Completing the square for H₇⁶⁺ as a capped trigonal prism

Nuclei 1–3 (charge 1) are at height z = 0.6, 0.9 from the z axis, at azimuths 0°, 120° and 240°; nuclei 4–6 (charge 1) are at height z = −0.6, 0.9 from the z axis, at azimuths 0°, 120° and 240°; nucleus 7 (charge 1) is at (0,0,2.4). They are held fixed. An electron in ℝ³, at distances r₁, …, r₇ from them, has H = −½Δ − 1/r₁ − … − 1/r₇ in atomic units. We bound its ground energy E from below by an inequality that holds point by point.

Bounds are rounded outwards (lower ones down, upper ones up). Gaps, and the percentages of them closed, come from the printed numbers.

For any real vector field F, ‖∇ψ + Fψ‖² ≥ 0 shows that E is at least the infimum of W = V + ½div F − ½|F|², V being H's potential. With unit vectors uᵢ pointing away from the nuclei, div uᵢ = 2/rᵢ. So F = u₁ + u₂ + u₃ + u₄ + u₅ + u₆ + u₇ cancels V exactly, but reaches |F| = 7 far away and proves only E ≥ −24.5.

The point group C₃v makes the sites within {1–3} and {4–6} equivalent. The distances are
site | to 1 | to 2 | to 3 | to 4 | to 5 | to 6 | to 7
1 | 0 | 1.56 | 1.56 | 1.2 | 1.97 | 1.97 | 2.01
4 | 1.2 | 1.97 | 1.97 | 0 | 1.56 | 1.56 | 3.13
7 | 2.01 | 2.01 | 2.01 | 3.13 | 3.13 | 3.13 | 0

Keep those cusps but let F = Σ fᵢuᵢ weaken with tᵢ = rᵢ/(rᵢ + 1.5). Then V + ½div F = Σ [(fᵢ − Zᵢ)/rᵢ + ½uᵢ·∇fᵢ], Zᵢ being the charges. Tuning the coefficients, and then searching among round ones nearby, gives
f₁ = 1 − 2.3t₁ − 1.1t₁² + 1.7t₁(t₂+t₃) + 1.1t₁t₄ + 0.1t₁(t₅+t₆) + 1.1t₁t₇,
f₄ = 1 − 1.7t₄ − 3t₄² + 0.5t₄t₁ − 0.1t₄(t₂+t₃) + 0.9t₄(t₅+t₆) + 0.4t₄t₇,
f₇ = 1 − 1.9t₇ − 1.8t₇² − 1.3t₇(t₁+t₂+t₃) + t₇(t₄+t₅+t₆),
and the others by symmetry. Far away every t is 1, so Σ fᵢ = 3×3.4 + 3×(−1.2) + (−3.6) = 3 and W = −4.5. At some nearer points, in floating point, with W from the two rounded columns before it:
point | all tᵢ | all fᵢ | V + ½div F | ½F² | W
centroid | 0.38 0.38 0.38 0.46 0.46 0.46 0.58 | 0.93 0.93 0.93 0.11 0.11 0.11 −0.76 | −4.754 | 0.027 | −4.781
midway 1–4 | 0.29 0.53 0.53 0.29 0.53 0.53 0.63 | 1.08 0.92 0.92 0.62 −0.11 −0.11 −1.17 | −3.935 | 0.411 | −4.346
midway 1–2 | 0.34 0.34 0.47 0.49 0.49 0.55 0.55 | 0.99 0.99 0.83 0.06 0.06 −0.13 −0.59 | −4.323 | 0.349 | −4.672
midway 4–5 | 0.49 0.49 0.55 0.34 0.34 0.47 0.67 | 1.06 1.06 1.05 0.46 0.46 0.02 −1.63 | −4.084 | 0.526 | −4.610
midway 1–5 | 0.40 0.40 0.50 0.40 0.40 0.50 0.62 | 1.00 1.00 0.90 0.32 0.32 −0.02 −1.11 | −4.509 | 0.188 | −4.697
At a nucleus W stays finite, but can depend on the direction of approach: −4.26 ± 0.37 at 1, −4.22 ± 0.35 at 4 and −4.69 ± 0.03 at 7. The lowest value that a search finds is −4.801, at the distances 1.1, 2.1, 1.1, 1.4, 2.2, 1.4, 2.4 from the nuclei. Points prove nothing between them, so interval arithmetic covers space, up to symmetry, with about 90000 boxes, and proves W ≥ −4.81 in all of them and beyond. Hence E ≥ −4.81.

W is concave in the coefficients, so tuning them is a convex problem. The proved floors below come from unrounded coefficients, tuned with a penalty on their size and a margin far away to spare boxes; the last column is the optimum without those, on sample points and uncertified. If ten million boxes give no proof, the penalty is raised, and the table counts only the last try. Gaps are measured from the top of −4.6247 ≤ E ≤ −4.6220, which 14 Sturmian shells give in 1.8 s.
terms in fᵢ | coefficients | E ≥ | gap/(−E) | boxes | time | optimum
tᵢ | 3 | −6.57 | 42% | 2000 | 0.5 s | −6.51
up to tᵢ² | 6 | −6.22 | 35% | 60000 | 0.3 s | −6.17
up to tᵢ⁴ | 12 | −5.09 | 10% | 30000 | 0.5 s | −5.05
up to tᵢ², tᵢtⱼ | 16 | −4.76 | 3.0% | 200000 | 2.3 s | −4.75
up to tᵢ³, tᵢtⱼ | 19 | −4.711 | 1.9% | 800000 | 6.1 s | −4.709
up to tᵢ⁴, tᵢtⱼ, tᵢ²tⱼ, tᵢtⱼ² | 42 | −4.654 | 0.69% | 4000000 | 25 s | −4.649

From the optimum −6.17, two more powers of tᵢ close 72% of the gap, and the products tᵢtⱼ instead close 92%. Leaving out one product and its symmetric partners widens the fourth row's optimal gap by under a fifth for t₁t₂ (1.56 apart), t₁t₄ (1.2 apart), t₁t₅ (1.97 apart), t₁t₇ (2.01 apart), t₄t₅ (1.56 apart) or t₄t₇ (3.13 apart).